Rotational levels of ¹²¹Sb¹⁶O⁻ up to J = 80

For the ³Σ⁻ state of ¹²¹Sb¹⁶O⁻, with electron spin ignored, let ρ = r/(1.89 Å) > 0 be the scaled bond length and z = 1 − 1/ρ. At rotational quantum number J, in cm⁻¹,

H_J = 0.3341(−d²/dρ² + J(J + 1)/ρ²) + V, V = 391000z² − 495000z³ − 215000z⁴ − 658000z⁵ + 14000000z⁶.

The constant B = 0.3341 belongs to the reduced mass 14.126 u. V was fitted to B3LYP/def2-TZVPPD energies from 1.69 to 2.21 Å (rms error 2 cm⁻¹ about its unrounded minimum) and made to keep a single well outside that range; the rounded numbers define H_J.

Bound the lowest eigenvalue E(J) for J ≤ 80, and the rotational constant B₀ = 0.3341⟨1/ρ²⟩ of the J = 0 state. All claims are about this model, not about experiment.

Bounds, including the coefficients of linear ones, the range of B₀'s percentage change and any figure marked "at least", are rounded outwards (lower ones down, upper ones up). Gaps and percentages come from the printed numbers.

By Sturm's theorem V ≥ 297680(z − 0.0003)² − 0.12 for all z < 1. The right side is Kratzer's potential, 297680/ρ² − 595181.4/ρ + 297501.3. Its 1/ρ² term joins the centrifugal one, leaving a Coulomb problem at any J. With g = 297680/0.3341 = 890990.721 and n = ½ + √(g + (J + ½)²),

E(J) ≥ 297680·0.9997²·(1 − g/n²) − 0.12.

At J = 0, n = 944.423181 and E ≥ 314.8; at J = 80, n = 947.849445 and E ≥ 2459.5. The curve 298000(z − 0.0005)² − 1, also under V and with its own g = 891948.518, gives a lower bound β on the next level when n is raised by 1.

Trial functions ρ^p exp(−bρ) have rational moments. For J = 0 take p = 1081.95 and b = 1080, so that (2163.9 − k)⟨zᵏ⁺¹⟩ = (3.9 − 2k)⟨zᵏ⟩ + k⟨zᵏ⁻¹⟩ and ⟨z⟩ = 0.00180, ⟨z²⟩ = 0.000463925, ⟨z³⟩ = 1.65×10⁻⁶, ⟨z⁴⟩ = 6.42×10⁻⁷, ⟨z⁵⟩ = 1.83×10⁻⁹ and ⟨z⁶⟩ = 1.48×10⁻⁹. The kinetic energy is 0.3341·1080²/2162.9 = 180.172 and ⟨V⟩ = 181.395 − 0.815 − 0.138 − 0.001 + 0.021. The sum ε, rounded up below, is an upper bound, and with the variance σ² Temple's lower bound is ε − σ²/(β − ε).

J | Kratzer's bound | p | b | ε | σ² | β | Temple's bound
0 | 314.8 | 1081.95 | 1080 | 360.64 | 147 | 942.4 | 360.38
20 | 454.8 | 1080.34 | 1078 | 500.47 | 147 | 1081.9 | 500.20
40 | 860.6 | 1078.5 | 1075 | 906.07 | 148 | 1486.2 | 905.80
60 | 1530.0 | 1075.3 | 1070 | 1575.76 | 148 | 2153.3 | 1575.49
80 | 2459.5 | 1071.9 | 1064 | 2506.76 | 148 | 3079.5 | 2506.49

At J = 80 the gap between the bounds, relative to the rotational energy 2146, is 2.2% with Kratzer's curve (200 ms) and 0.013% with Temple's (70 ms, given β). Mixing in the powers ρ^(p−2) to ρ^(p+2) gives [2506.68180, 2506.68194], or 6.5×10⁻⁶% (4 ms, given β, p and b), and with ρ^(p−4) to ρ^(p+4) the gap is 4.7×10⁻⁸% (5 ms). Those nine functions give 360.565268 ≤ E(0) ≤ 360.565269, 500.394629 ≤ E(20) ≤ 500.394630, 905.993084 ≤ E(40) ≤ 905.993085, 1575.683202 ≤ E(60) ≤ 1575.683203 and 2506.681919 ≤ E(80) ≤ 2506.681920.

H_J is linear in λ = J(J + 1), so E is a minimum of linear functions and concave in λ. It lies above the chord from λ = 0 to 6480, and below the line given by the J = 0 trial function, whose ⟨1/ρ²⟩ is 2160²/(2163.9·2162.9). For all 81 values of J at once,

360.565 + 0.33119λ ≤ E(J) ≤ 360.64 + 0.333051λ.

At J = 40 (λ = 1640) this reads 903.7166 ≤ E ≤ 906.84364. The chord loses 2.3 there, against 45 for Kratzer's curve.

B₀ is the slope at λ = 0, so it lies between the slopes of the chords on either side. The operator is just as well defined for the unphysical λ = ±¼. Thirteen functions give E ≥ 360.482006871 at λ = −¼, E ≤ 360.565268687 at 0 and E ≥ 360.648530465 at ¼, so 0.33304711 ≤ B₀ ≤ 0.33304727. Zero-point motion thus changes the rotational constant of ¹²¹Sb¹⁶O⁻ by −0.3152% to −0.3150%. Dunham's first-order estimate, with ω = 2√(0.3341·391000) and a₁ = −495000/391000 − 2, is B + 3B²(1 + a₁)/ω = 0.33305028, too high by at least 3.0×10⁻⁶.

Concavity also makes the rigid rotor E(0) + B₀λ an upper bound. Its certified excess, beside the usual centrifugal estimate (0.3341²/391000)λ², is:

J | excess | estimate
20 | [0.050424, 0.050494] | 0.0503587
40 | [0.76944, 0.76971] | 0.76783
60 | [3.83448, 3.83508] | 3.8242
80 | [12.0286, 12.0297] | 11.9874

At J = 80 the estimate is too low by at least 0.041.

Gaps and ratios use the printed bounds unless stated. Intermediate decimals and uncertified values are each rounded from full precision.